Bounds from concavity in the spinless t–V model on the stub chain at n = 1/6

Spinless fermions move on an infinite one-dimensional lattice with sites A, B and C in each cell. Each cell's bonds, with the far end's cell offset in brackets, are of two types:
  α (backbone): A–B, B–A(1)
  β (stubs): A–C
Coordination numbers are 3 for A, 2 for B, and 1 for C.

  H = Σ_bonds [−t T_ij + V n_i n_j],

with T_ij = c†_i c_j + h.c. and n_i = c†_i c_i. Here t = 1 and V = 4. There are n = 1/6 fermions per site, or 1/2 per cell, and e is the ground-state energy per site. What do energy bounds at other values of V prove about w = ⟨∂H/∂V⟩ per site, in any ground state at V = 4?

Bounds on e and w are rounded outwards (lower ones down, upper ones up). Gaps come from the printed numbers.

Here w = (2/3)⟨n_i n_j on α bonds⟩ + (1/3)⟨n_i n_j on β bonds⟩, averaged over equivalent terms. The ground state at V = 4 is a trial state at any other V, so e(V) ≤ e(4) + (V − 4)w. A lower bound at a larger V therefore limits w from below, and one at a smaller V from above.

Lower bounds come from Anderson's argument. In a symmetry-averaged state equivalent terms have equal means, so one cell of H − μ Σ n_i has the same mean as any cluster operator h with the same total coefficient for each type of term. That mean is at least the lowest level of h over all particle numbers. The coefficients are optimized on the sites A0 B0 A1 B1 C1 A2, and then on B0 A1 B1 C1 A2 B2 C2 A3 B3 C3 A4 B4 C4, there with T_ij and n_i n_j allowed on further pairs, in 2 s a point. Sites are named by position, so B1 is site B of cell 1. Upper bounds are from matrix-product states of bond dimension up to 56. The gap between the two is given relative to the energy that the upper bound gains over uncorrelated sites, filled at random.

At V = 4, with sites numbered from 1 as listed, the coefficients on six sites, at μ = −1.49, round to
  h = −0.84(T_12 + T_46)/2 − 1.16(T_23 + T_34)/2 − T_35 + 2.81(n_1 n_2 + n_4 n_6)/2 + 5.19(n_2 n_3 + n_3 n_4)/2 + 4 n_3 n_5 + 0.27(n_1 + n_6)/2 + 1.22 n_3 + 1.49(n_2 + n_4)/2 + 1.49 n_5.
With 0, 1, 2, … fermions the lowest levels are about 0.00, −0.321, −0.322, 0.23, 3.20, 5.76, 16.47. The proved minimum gives e ≥ [−0.3224 − 1.49 × 0.5]/3 = −0.3558. A separate certificate, not shown, has less rounded coefficients, and its own minimum over all particle numbers gives −0.3556.

At V = 8, the coefficients on six sites, at μ = −1.44, round to
  h = −0.84(T_12 + T_46)/2 − 1.16(T_23 + T_34)/2 − T_35 + 5.67(n_1 n_2 + n_4 n_6)/2 + 10.33(n_2 n_3 + n_3 n_4)/2 + 8 n_3 n_5 + 0.24(n_1 + n_6)/2 + 1.2 n_3 + 1.44(n_2 + n_4)/2 + 1.44 n_5.
The levels are about 0.00, −0.344, −0.341, 0.29, 4.74, 8.63, 28.32. The proved minimum gives e ≥ [−0.3442 − 1.44 × 0.5]/3 ≥ −0.3548. A separate certificate with less rounded coefficients gives −0.3546.

The table's other lower bounds, including all those on 13 sites, come from separate certificates that are not shown. Unless stated otherwise, what follows uses the better lower bound in each row.
V | lower bound, 6 sites | lower bound, 13 sites | upper bound | uncorrelated sites | gap
0 | −0.3598 | −0.3483 | – | – | –
1 | −0.3579 | −0.3443 | – | – | –
2 | −0.3568 | −0.3418 | −0.3360 | 0.0556 | 1.5%
3 | −0.3561 | −0.3401 | – | – | –
4 | −0.3556 | −0.3388 | −0.3326 | 0.1111 | 1.4%
6 | −0.3550 | −0.3372 | – | – | –
8 | −0.3546 | −0.3361 | −0.3295 | 0.2222 | 1.2%
12 | −0.3542 | −0.3349 | – | – | –
16 | −0.3539 | −0.3341 | – | – | –

The chords from V = 4 are:
  to 0: w ≤ (−0.3326 + 0.3483)/4 ≤ 0.004
  to 1: w ≤ (−0.3326 + 0.3443)/3 ≤ 0.004
  to 2: w ≤ (−0.3326 + 0.3418)/2 ≤ 0.005
  to 3: w ≤ (−0.3326 + 0.3401) ≤ 0.008
  to 6: w ≥ (−0.3372 + 0.3326)/2 ≥ −0.003
  to 8: w ≥ (−0.3361 + 0.3326)/4 ≥ −0.001
  to 12: w ≥ (−0.3349 + 0.3326)/8 ≥ −0.001
  to 16: w ≥ (−0.3341 + 0.3326)/12 ≥ −0.001
So −0.001 ≤ w ≤ 0.004, from V = 16 and 1. The trial state has 0.001 (uncertified). With six sites the range is −0.002 to 0.007. The short chord to 6 is not the best, and over so small a step the gap 0.0062 amounts to 0.0031 in w.

At V = 2 the best chords go to 16 and 0: w ≥ (−0.3341 + 0.3360)/14 ≥ 0.000 and w ≤ (−0.3360 + 0.3483)/2 ≤ 0.007, against 0.002 in the trial state.
At V = 8 the best chords go to 16 and 2: w ≥ (−0.3341 + 0.3295)/8 ≥ −0.001 and w ≤ (−0.3295 + 0.3418)/6 ≤ 0.003, against 0.0005 in the trial state.
These two ranges overlap, so they do not prove that w changes at all. Concavity also fills in the table: e(5) is at least the average of −0.3388 and −0.3372, so at least −0.3380, and at most −0.3326 + 1 × (0.004) ≤ −0.3286.